Quantum Max Cut on a graph with 7 vertices and 9 edges

On 7 qubits, hᵢⱼ = (1 − SWAPᵢⱼ)/2 projects on a singlet. Bound the top eigenvalue λ of Σ hᵢⱼ over the 9 edges 1–2, 1–3, 2–3, 2–6, 3–4, 4–5, 4–7, 5–6, 6–7.

Bounds are rounded outwards (lower ones down, upper ones up). Percentages come from the printed bounds, and the share of λ that the matching achieves is rounded down.

Any state's score bounds λ from below. A maximum cut, {1,4,6} | {2,3,5,7}, misses 2–3, and scores 8/2 as a product state. Singlets on the matching 1–3, 4–7, 5–6 leave 1/4 on the other edges, and score 3 + 6/4 = 4.5.

From above, a star of d edges has Σh ≤ (d+1)/2, so the positive parts of 2⟨h⟩ − 1 form a fractional matching. Its dual, yᵢ + yⱼ ≥ 1 with y = 1/2 on every vertex, gives λ ≤ (9 + 3.5)/2 = 6.25.

Squares of Hermitian operators are nonnegative, and expand by h² = h and {hᵢⱼ, hᵢₖ} = (hᵢⱼ + hᵢₖ − hⱼₖ)/2. Images are under the 4 symmetries generated by (5 7) and (2 3)(4 6).
  (2 − (h₂₆ + h₅₆ + h₆₇))² = 4 − 2(h₂₆ + h₅₆ + h₆₇) − 0.5(h₂₅ + h₂₇ + h₅₇), weight 3, 2 images
  (3 − 2(h₁₂ + h₁₃ + h₂₃))² = 9 − 6(h₁₂ + h₁₃ + h₂₃), weight 1
The weighted sum is ≥ 0, with constant 2×3×4 + 9 = 33. Dropping non-edges, each coefficient of −h should reach 6:
  1–2, 1–3: 6
  2–3: 6
  2–6, 3–4: 3×2 = 6
  4–5, 4–7, 5–6, 6–7: 3×2 = 6
So λ ≤ 33/6 = 5.5.

Diagonalization certifies 5.38269 ≤ λ ≤ 5.38270. Measured from the lower end, the stars are 16% off and these squares 2.2%. At level k of a hierarchy, a semidefinite program finds the best sum of squares of degree-k polynomials in Paulis or swaps:
  Pauli level 1 (10 moments): λ ≤ 7.5387, 40% off
  swap level 1 (47 moments): λ ≤ 5.4235, 0.76% off
  Pauli level 2 (47 moments): λ ≤ 5.3883, 0.10% off
  swap level 2 (81 moments, 0.5 s): λ ≤ 5.38270, <0.001% off

Uncertified ⟨h⟩ at swap level 1 (in brackets, the top eigenstate), for one edge of each symmetry class: 0.72 (0.71) on 1–2, 0.06 (0.05) on 2–3, 0.64 (0.63) on 2–6, 0.66 (0.66) on 4–5.

Total spin 7/2 scores 0. For each lower total spin S, the top eigenvalue, and its bound from swap level 1 with ⟨hS²⟩ = S(S+1)⟨h⟩ imposed:
  S = 5/2, irrep [6,1], dimension 7 − 1 = 6: x/2 ≈ 2.430, where x³ − 9x² + 23x − 14 = 0; bound 2.463
  S = 3/2, irrep [5,2], dimension 21 − 7 = 14: 4.398; bound 4.458
  S = 1/2, irrep [4,3], dimension 35 − 21 = 14: 5.383; bound 5.421
Only S = 1/2 has a bound reaching λ.

By the printed squares alone, the matching achieves 4.5/5.5 ≥ 81.8% of λ.